Using the spin of an open shell in a 2-RDM bound: 7 electrons in 6 orbitals of CoF₃⁻

CoF₃⁻, trigonal planar at the metal. It lies in the xz plane. We keep 7 electrons in 6 localized ROHF/def2-SVP orbitals of the doublet, and freeze the other 48. Filled in the mean field: 1 = d(Co), 2 = p(F3), 3 = p(F4). Half filled: 4 = d′(Co). Empty: 5 = s(Co), 6 = dxz(Co).

H = Σ h_pq E_pq + ½ Σ (pq|rs)(E_pq E_rs − δ_qr E_ps), where E_pq = a_p†a_q + b_p†b_q, and a and b annihilate up and down electrons. Our bounds are for this finite model, defined by these rounded integrals, with h_pq = h_qp, (pq|rs) = (qp|rs) = (rs|pq) and all others zero. Repulsion integrals under 5 were replaced by their mean field. All energies are in millihartree.
h11 = −3542, h22 = −2501, h33 = −2502, h44 = −3322, h55 = −1711, h66 = −3382, h12 = −30, h13 = 29, h23 = 11, h24 = 85, h25 = 34, h26 = −167, h34 = −86, h35 = −35, h36 = −176, h45 = −212, h46 = −1, h56 = −2
(11|11) = 987, (11|22) = 322, (11|33) = 323, (11|44) = 871, (11|55) = 357, (11|66) = 900, (22|22) = 818, (22|33) = 179, (22|44) = 307, (22|55) = 274, (22|66) = 329, (33|33) = 817, (33|44) = 308, (33|55) = 274, (33|66) = 330, (44|44) = 930, (44|55) = 357, (44|66) = 830, (55|55) = 270, (55|66) = 352, (66|66) = 896
(14|14) = 41, (15|15) = 6, (16|16) = 20, (25|25) = 19, (26|26) = 18, (35|35) = 19, (36|36) = 20, (45|45) = 19, (46|46) = 38, (56|56) = 8
(11|12) = −6, (11|13) = 5, (11|24) = −29, (11|25) = −29, (11|26) = 68, (11|34) = 29, (11|35) = 29, (11|36) = 72, (11|45) = 81, (22|12) = 7, (22|24) = 12, (22|25) = 75, (22|26) = −60, (22|34) = 5, (22|35) = 13, (22|36) = 16, (22|45) = 14, (22|46) = −9, (22|56) = −25, (33|13) = −6, (33|24) = −5, (33|25) = −13, (33|26) = 15, (33|34) = −12, (33|35) = −75, (33|36) = −63, (33|45) = 14, (33|46) = 10, (33|56) = 27, (44|12) = −5, (44|24) = −29, (44|25) = −29, (44|26) = 61, (44|34) = 29, (44|35) = 29, (44|36) = 65, (44|45) = 86, (55|25) = −5, (55|26) = 9, (55|35) = 5, (55|36) = 9, (55|45) = 12, (66|12) = −5, (66|24) = −27, (66|25) = −24, (66|26) = 65, (66|34) = 27, (66|35) = 24, (66|36) = 69, (66|45) = 76
(14|15) = 6, (24|26) = −6, (24|45) = −5, (25|26) = −15, (26|36) = 6, (26|45) = 7, (34|36) = 6, (34|45) = 5, (35|36) = 16, (36|45) = 7, (46|56) = 7

How cheaply can we narrow the window on the energy E of the lowest doublet, and how much comes from its spin alone? The variational 2-RDM (two-electron reduced density matrix) lower bound, or bootstrap, is a semidefinite program. Its unknowns are the one- and two-body moments (expectation values), and it minimizes ⟨H⟩ under conditions that the true state meets. The moments that it finds, the minimizer, need not be those of any state. They can be taken real, and averaged over spin rotations. For an open shell, averaging over rotations makes the program smaller but the bound weaker. We start with the sum rules ⟨N⟩ = 7, ⟨E_pq N⟩ = 7⟨E_pq⟩ and ⟨S²⟩ = ¾, and with ⟨O†O⟩ ≥ 0 for every O that removes two electrons (the P condition), adds two (Q) or moves one (G). Our plan from the start is to take the state with Sz = S in place of the average over rotations. In the first step we compare that with some cheap conditions, and then we set a target for the gap. At each later step we try further conditions, going on to larger ones, up to a limit, if none gains much. We shortlist them by their results, and from that list keep the cheapest that meets the target, or else the cheapest that gains at least three quarters as much as the best.

For orbital 1, say, α1 = a1†a1, β1 = b1†b1, α1′ = 1 − α1, n1 = E11, m1 = 2 − n1, S1 is its spin, and s1 and d1 project on single and double occupation. A configuration lists the number of electrons in each orbital. The upper bound comes from a truncated configuration-interaction (CI) trial state, here CISD (up to two electrons moved from 222100), at −11568.269. Its main configurations, with their weights rounded down, are 222100 97.3%, 022102 2.3%, 212011 0.03%, 221011 0.03%, 112102 0.02%, 220111 0.02%. We build several such states with the help of full CI, which is affordable here, and pick one with a small error. Full CI also guides the search, by showing how much is left to gain. Numbers are computed in floating point unless they are called proved. Proved bounds are rounded outwards. Unproved energies and gains can be off by 1 in their last digit, as we round them so that they add up. Working uses the printed numbers, an expectation value given without working uses the unrounded moments, and a 0 may be a small number rounded.

Step 1. P, Q and G give −11570.109, which leaves a gap of 1.840. We show a few of the moments, rounded, in units of 10⁻⁴. We mostly pick ones that differ a lot from the trial state's, or that a test below depends on.
moment | meaning | trial state | minimizer
d5 | s(Co) doubly occupied | 3 | 25
n6 | electrons in dxz(Co) | 497 | 569
S1·S4 | spin correlation of d(Co) and d′(Co) | 0 | 119
S4·S5 | spin correlation of d′(Co) and s(Co) | −1 | −32
S4·S6 | spin correlation of d′(Co) and dxz(Co) | 0 | −51
E41E51 | electrons from d(Co) to d′(Co) and from d(Co) to s(Co) | −77 | −359
E53E63 | electrons from p(F4) to s(Co) and from p(F4) to dxz(Co) | −204 | −311
Against the trial state, the minimizer changes the terms of H that move no electrons by +2.76. Among the others, it saves most on moving two electrons from p(F4) to s(Co) and dxz(Co) (−0.34), then two electrons from d(Co) to d′(Co) and s(Co) (−0.34), then a pair from p(F4) to s(Co) (−0.34).

In this step we search separately for inequalities that involve the total spin, and reserve up to two numbered tests for them, even if other kinds of test promise more. To find the other numbered tests, we scan thousands of simple inequalities and equations at the minimizer, and pick a few that it breaks, favouring short ones with a large estimated gain.

(1) Let T = S4 + S5, the spin of d′(Co) and s(Co), and R = S − T. They must couple to spin ½, so T·S = ½(S² + T² − R²) is 0 if T² = 0, and otherwise has these ranges: T² = ¾, −¼ to ¾; T² = 2, −½ to 1. So T² − T·S ≥ 0.
⟨T·R⟩ = ⟨S1·S4 + S2·S4 + S3·S4 + S4·S6 + S1·S5 + S2·S5 + S3·S5 + S5·S6⟩ = 119 + (−17) + (−19) + (−51) + 0 + 1 + 0 + (−3) = 30
With T·S = T² + T·R, ⟨T² − T·S⟩ = ⟨−T·R⟩ = −30, which is impossible. The trial state gives 4.7.

(2) While s(Co) holds one electron, the other orbitals have spin 0 or 1, to make ½ in all. Then S5·S = ½(S² + S5² − (S − S5)²) is ¾ or −¼. So S5·S ≥ −¼ s5.
⟨S5·S⟩ = ⟨¾ s5 + S1·S5 + S2·S5 + S3·S5 + S4·S5 + S5·S6⟩ = ¾(6) + 0 + 1 + 0 + (−32) + (−3) = −29.5
⟨¼ s5 + S5·S⟩ = ¼(6) + (−29.5) = −28, which is impossible. The trial state gives 12.1.

(3) X = α4 + α5 − β5 takes integer values, so X(X − 1) ≥ 0.
⟨½X(X − 1)⟩ = ⟨β5 + α4α5 − α4β5 − α5β5⟩ = 28 + 2 − 24 − 25 = −19, which is impossible. The trial state gives 7.1.

Erdahl's T1 condition is ⟨O†O + OO†⟩ ≥ 0 for any sum O of products of three annihilators. The three-body terms cancel. T2 is like T1, but for products of a creator followed by two annihilators. Three sets in braces give the orbitals for each of O's three factors. Doublet or quartet limits O to that spin. We can ask that a few orbitals have a positive reduced density matrix, with only the electron numbers and spins that the other orbitals can complete. Its higher moments are new unknowns, shared with any other condition on those orbitals.
A condition's cost is its number of Lagrange multipliers: one for an equation or inequality, and r(r + 1)/2 for each spin block with r rows, which makes 2034 for P, Q and G. Its least eigenvalue is that of its matrix at the current minimizer, in the moments' units, with a row for each distinct product of operators. Its gain is the rise in the bound when we add it and solve again. A density matrix has a row for each allowed state. Higher moments are chosen to make the least eigenvalue as large as possible, even where kept conditions share them.
Instead of averaging over rotations, we can take the member |ψ⟩ of the multiplet with Sz = S. Its up and down moments are then separate unknowns, the sum rules say that N↑ − 4, N↓ − 3 and S₊ = Σ a_p†b_p annihilate it, and each block has one change in Sz instead of one spin.
To search for good orbitals for a type of condition, we estimate the gains of many choices, solve with up to three of the most promising, and list the best. Other candidates may just take the orbitals of a numbered test. In all we solve with 15 conditions, and list 9.
condition | cost | least eigenvalue | gain
(1) alone | 1 | – | 0.132
(2) for every choice of orbitals | 6 | – | 0.336
density matrix of {4,5} | 15 | −5.1 | 0.219
(3) for every choice of orbitals | 30 | – | 0.244
T2 on {1,3,4,5}†{4}{1,5} | 172 | −156 | 0.293
T1 on {4,5}{4,6}{1,3,4} | 199 | −117 | 0.348
quartet T2 on {2,4,5,6}†{2,4,5}{3,4,5} | 300 | −24 | 0.358
doublet T1 on {1,4,5,6}{1,4,5,6}{3,4,5,6} | 666 | −118 | 0.399
P, Q and G for Sz = S | 5772 | – | 1.110
Taking Sz = S gains most in this table, but we put a low cap on the others' cost. Adding all of T1 instead would gain 0.922 at a cost of 2695. As planned, we take Sz = S from now on, and the gap falls to 0.730. We set a target of 0.15.

Step 2. The unit is now 10⁻⁵.
moment | meaning | trial state | minimizer
m3n5 | holes in p(F4) times electrons in s(Co) | 155 | 325
n5n6 | electrons in s(Co) times electrons in dxz(Co) | 106 | 400
α1 − β1 | spin density of d(Co) | 3 | 98
α4 − β4 | spin density of d′(Co) | 99852 | 99676
E63² | a pair from p(F4) to dxz(Co) | −1960 | −2880

(4) In a doublet, the spins of d′(Co) and s(Co) are correlated equally along every axis, since 3 S4z S5z − S4·S5 has spin 2, which can't couple ½ to ½.
⟨3 S4z S5z − S4·S5⟩ = ⟨½ α4α5 − ½ β4α5 − ½ α4β5 + a4†b5†b4a5 + ½ β4β5⟩ = ½(76) − ½(113) − ½(89) + 28 + ½(2) = −34, which is impossible.

(5) X = α2′ + α3′ − β5 takes integer values, so X(X − 1) ≥ 0.
⟨½X(X − 1)⟩ = ⟨β5 + α2′α3′ − α2′β5 − α3′β5⟩ = 116 + 1 − 64 − 67 = −14, which is impossible. The trial state gives 4.5.

T2′ extends T2 by letting each of its two squares add its own single annihilators, on any of the same orbitals, to O. Braces limit O to some orbitals. Spin-resolved P, Q and G count only the part of O|ψ⟩ whose spin equals its Sz = M ≥ 0. With O′ = [S₊, O] and O″ = [S₊, O′], its squared norm is ⟨O†O⟩ − ⟨O′†O′⟩/(2M + 2) + ⟨O″†O″⟩/(2(2M + 2)(2M + 3)). The quadrupole sum rules say that all two-body operators of spin 2 have zero expectation in a doublet.
We solve with 32 conditions, and list 12. From a long list like this one we also drop some at random, but never the best of all.
condition | cost | least eigenvalue | gain
(5) for every choice of orbitals | 60 | – | 0.006
quadrupole sum rules | 120 | – | 0.039
T2 on {2,3,6}†{4}{3,4,5} | 504 | −63 | 0.007
T2′ on {2,3,6}†{4}{4,5} | 518 | −61 | 0.007
spin-resolved Q | 786 | −33 | 0.026
spin-resolved P | 786 | −12 | 0.005
T2 on {3,5,6}†{4,5}{3,4,5} | 1212 | −46 | 0.008
T1 on {2,3,4,5,6} | 2660 | −45 | 0.113
spin-resolved G | 3294 | −44 | 0.094
all of T1 | 8610 | −102 | 0.324
T2′ on {2,3,5,6} | 9912 | −55 | 0.231
T2 on {1,2,3,4,5,6}†{4,5}{2,3,4,6} | 19362 | −84 | 0.176
We keep all of T1, and the gap falls to 0.406.

Step 3.
moment | meaning | trial state | minimizer
m1 | holes in d(Co) | 4774 | 5127
n6 | electrons in dxz(Co) | 4968 | 5300
α1 − β1 | spin density of d(Co) | 3 | 123
α4 − β4 | spin density of d′(Co) | 99852 | 99700
E63² | a pair from p(F4) to dxz(Co) | −1960 | −2483

(6) In a doublet, the spins of d(Co) and d′(Co) are correlated equally along every axis, since S1·S4 − 3 S1z S4z has spin 2, which can't couple ½ to ½.
⟨S1·S4 − 3 S1z S4z⟩ = ⟨½ α1′α4 − ½ β1′α4 − ½ α1′β4 − a1†b4†b1a4 + ½ β1′β4⟩ = −7, which is impossible.

condition | cost | least eigenvalue | gain
quadrupole sum rules | 120 | – | 0.037
density matrices of all pairs | 390 | – | 0.000
spin-resolved Q | 786 | −15 | 0.015
spin-resolved P | 786 | 2.4 | 0.000
density matrices of {1,2,3}, {1,2,4}, {1,2,5} and {3,5,6} | 872 | – | 0.028
spin-resolved G | 3294 | −19 | 0.054
T2 on {1,2,3,4,6}†{2,3,5}{4,5,6} | 17390 | −16 | 0.030
T2′ on {1,2,3,5,6} | 36960 | −39 | 0.204
T2′ on {1,2,3,4,5,6}†{1,2,5,6}{1,2,4,5,6} | 50532 | −75 | 0.246
We keep T2′ on {1,2,3,5,6}, and the gap falls to 0.202.

Step 4.
moment | meaning | trial state | minimizer
m1 | holes in d(Co) | 4774 | 5006
n6 | electrons in dxz(Co) | 4968 | 5201
α1 − β1 | spin density of d(Co) | 3 | 68
α4 − β4 | spin density of d′(Co) | 99852 | 99752
E61² | a pair from d(Co) to dxz(Co) | −30320 | −30729
Against the trial state, the minimizer changes the terms of H that move no electrons by +0.456. Among the others, it saves most on moving a pair from d(Co) to dxz(Co) (−0.082), then an electron from d′(Co) to s(Co) (−0.059), then two electrons from d(Co) to d′(Co) and s(Co) (−0.053).

(7) In a doublet, the spins of d(Co) and s(Co) are correlated equally along every axis, since S1·S5 − 3 S1z S5z has spin 2, which can't couple ½ to ½.
⟨S1·S5 − 3 S1z S5z⟩ = ⟨½ α1′α5 − ½ β1′α5 − ½ α1′β5 − a1†b5†b1a5 + ½ β1′β5⟩ = ½(20) − ½(46) − ½(11) − 0 + ½(26) = −5.5, which is impossible.

condition | cost | least eigenvalue | gain
quadrupole sum rules | 120 | – | 0.009
spin-resolved Q | 786 | −9.3 | 0.007
spin-resolved P | 786 | 2.5 | 0.000
density matrices of {1,2,3}, {1,2,4}, {1,2,5} and {1,2,6} | 872 | – | 0.000
spin-resolved G | 3294 | −6.6 | 0.017
T2′ on {1,2,3,4,5}†{5,6}{1,2,3,4,5,6} | 26876 | −9.0 | 0.035
T2′ on {1,2,3,4,5,6}†{1,2,5,6}{1,2,4,5,6} | 50532 | −25 | 0.074
We keep T2′ on {1,2,3,4,5,6}†{1,2,5,6}{1,2,4,5,6}, and the gap falls to 0.128.

That meets the target. All three spin-resolved conditions and the quadrupole sum rules, in place of our additions, would leave 0.586. Leaving out each addition in turn would lose 0.014, 0.032 and 0.074. So all of T1, the costliest that the target can spare, could now be dropped, which would save 8610 and leave a gap of 0.142. For comparison, P, Q and G for Sz = S would leave 0.406 with all of T1 at a cost of 8610, or 0.072 with all of T2′ at a cost of 109632.

For the conditions that we kept, the Lagrange multipliers write H as a constant plus terms with nonnegative expectation values (a sum-of-squares certificate, too long to print). Rounding them and the trial state, checking in exact arithmetic and rounding the result outwards proves −11568.398 ≤ E ≤ −11568.268.
Evaluating the certificate in the trial state shows where the remaining gap is, rounded so as to add up: 0.020 in Q, 0.016 in G, 0.013 in all of T1, 0.022 in T2′ on {1,2,3,5,6} and 0.057 in T2′ on {1,2,3,4,5,6}†{1,2,5,6}{1,2,4,5,6}. The other condition has under 0.001. Full CI gives −11568.336, so 0.067 of the gap is the trial state's own error.